A one-dimensional mixture of three Bose gases and one Fermi gas with contact repulsion

Spinless particles fill an infinite line, with ħ = 1, total density 1 and pair potentials λc δ(x − x′). We bound the ground-state energy per particle, E, at λ = 0.02, 0.2, 0.5 and 10.

Species | Density | Mass | c with A | c with B | c with C | c with D
A (boson) | 0.4 | 1 | 4 | 4 | 0 | 2
B (boson) | 0.3 | 1.25 | 4 | 4 | 1 | 0
C (boson) | 0.1 | 1 | 0 | 1 | 4 | 1
D (fermion) | 0.2 | 2 | 2 | 0 | 1 | –

Bounds on E and e(γ) are rounded outwards (lower ones down, upper ones up). Gaps come from the printed numbers.

A Lieb–Liniger gas of density n, inverse mass μ and coupling g has the energy density μn³e(γ)/2, with γ = g/(μn). Here e rises from γ at weak coupling to π²/3, and is enclosed from its integral equation, at the unrounded γ. The lowest state of any symmetry is bosonic, so this is a lower bound for any set of species that share μ and g. Split H into such pieces, where the μ's of those that hold a species add to at most its 1/mass, and the g's of those that hold a pair to at most its λc. The pieces' energies add to a lower bound. Like fermions never meet, so their coupling counts as ∞.

λ | Piece | n | μ | g | γ | e(γ) ≥ | Energy
0.02 | AB | 0.7 | 0.8 | 0.08 | 0.143 | 0.1212 | 0.01663
0.02 | CD | 0.3 | 0.013 | 0.02 | 5.13 | 1.789 | 0.00031
0.02 | C | 0.1 | 0.987 | 0.06 | 0.608 | 0.4303 | 0.00021
0.02 | D | 0.2 | 0.487 | ∞ | ∞ | 3.289 | 0.00641
So E ≥ 0.0235. Unused coupling: AD 0.04, BC 0.02.
0.2 | AB | 0.7 | 0.8 | 0.8 | 1.43 | 0.8327 | 0.11425
0.2 | CD | 0.3 | 0.13 | 0.2 | 5.13 | 1.789 | 0.00314
0.2 | C | 0.1 | 0.87 | 0.6 | 6.90 | 2.030 | 0.00088
0.2 | D | 0.2 | 0.37 | ∞ | ∞ | 3.289 | 0.00487
So E ≥ 0.1231. Unused coupling: AD 0.4, BC 0.2.
0.5 | AB | 0.7 | 0.77 | 1.7 | 3.15 | 1.3916 | 0.18377
0.5 | AD | 0.6 | 0.229 | 0.298 | 2.17 | 1.1074 | 0.02739
0.5 | BC | 0.4 | 0.0291 | 0.298 | 25.6 | 2.8331 | 0.00264
0.5 | CD | 0.3 | 0.271 | 0.5 | 6.15 | 1.9386 | 0.00709
0.5 | A | 0.4 | 0.001 | 0.002 | 5.00 | 1.7688 | 0.00006
0.5 | B | 0.3 | 0.0009 | 0.002 | 7.41 | 2.0868 | 0.00003
0.5 | C | 0.1 | 0.6999 | 1.202 | 17.2 | 2.6469 | 0.00093
So E ≥ 0.2219. Unused coupling: AB 0.3, AD 0.702, BC 0.202.
10 | AB | 0.7 | 0.8 | 34 | 60.7 | 3.0836 | 0.42307
10 | AD | 0.6 | 0.2 | 6 | 50.0 | 3.0421 | 0.06571
10 | CD | 0.3 | 0.3 | 10 | 111 | 3.1745 | 0.01286
10 | C | 0.1 | 0.7 | 30 | 429 | 3.2593 | 0.00114
So E ≥ 0.5027. Unused coupling: AB 6, AD 14, BB 6, BC 10.

From above, a group of species shares one Lieb–Liniger wavefunction, with μ averaged over its particles and g over its pairs. Groups that overlap are independent, and add the mean field λc n n′ for each two of their species. Separate domains divide the line; n is then the density inside one, and its energy is weighted by its share.

λ | Group | Domain (share) | n | μ | g | γ | e(γ) ≤ | Energy
0.02 | AB | 1 (1) | 0.7 | 32/35 | 0.08 | 0.125 | 0.1073 | 0.01682
0.02 | C | 1 (1) | 0.1 | 1 | 0.08 | 0.800 | 0.5372 | 0.00027
0.02 | D | 1 (1) | 0.2 | 0.5 | ∞ | ∞ | 3.290 | 0.00658
Mean field adds 0.00420, so E ≤ 0.0279.
0.2 | A | 1 (0.5) | 0.8 | 1 | 0.8 | 1.00 | 0.6393 | 0.08183
0.2 | C | 1 (0.5) | 0.2 | 1 | 0.8 | 4.00 | 1.585 | 0.00317
0.2 | B | 2 (0.5) | 0.6 | 0.8 | 0.8 | 1.67 | 0.9284 | 0.04011
0.2 | D | 2 (0.5) | 0.4 | 0.5 | ∞ | ∞ | 3.290 | 0.02632
So E ≤ 0.1515.
0.5 | A | 1 (0.54) | 20/27 | 1 | 2 | 2.70 | 1.2702 | 0.13939
0.5 | C | 1 (0.54) | 5/27 | 1 | 2 | 10.8 | 2.3644 | 0.00405
0.5 | B | 2 (0.46) | 15/23 | 0.8 | 2 | 3.83 | 1.5497 | 0.07910
0.5 | D | 2 (0.46) | 10/23 | 0.5 | ∞ | ∞ | 3.2899 | 0.03110
So E ≤ 0.2537.
10 | A | 1 (0.57) | 40/57 | 1 | 40 | 57.0 | 3.071 | 0.30247
10 | C | 1 (0.57) | 10/57 | 1 | 40 | 228 | 3.233 | 0.00498
10 | B | 2 (0.43) | 30/43 | 0.8 | 40 | 71.7 | 3.114 | 0.18189
10 | D | 2 (0.43) | 20/43 | 0.5 | ∞ | ∞ | 3.290 | 0.03559
So E ≤ 0.5250.

Method | λ = 0.02 | λ = 0.2 | λ = 0.5 | λ = 10
E ≥, pieces of one species (0.04 s per λ) | 0.0149 | 0.0567 | 0.0880 | 0.1440
E ≥, pieces of up to two species (0.08 s) | 0.0235 | 0.1231 | 0.2219 | 0.5027
E ≥, pieces of up to three species (0.08 s) | 0.0235 | 0.1231 | 0.2219 | 0.5027
E ≥, pieces of up to four species (0.08 s) | 0.0235 | 0.1231 | 0.2219 | 0.5027
E ≤, all independent | 0.0288 | 0.1948 | 0.4331 | 7.0441
E ≤, one group | 1.3818 | 1.3818 | 1.3818 | 1.3818
E ≤, all apart | 0.0727 | 0.3209 | 0.5506 | 1.2611
E ≤, best grouping | 0.0279 | 0.1515 | 0.2537 | 0.5250
best gap/upper bound | 16% | 19% | 13% | 4.2%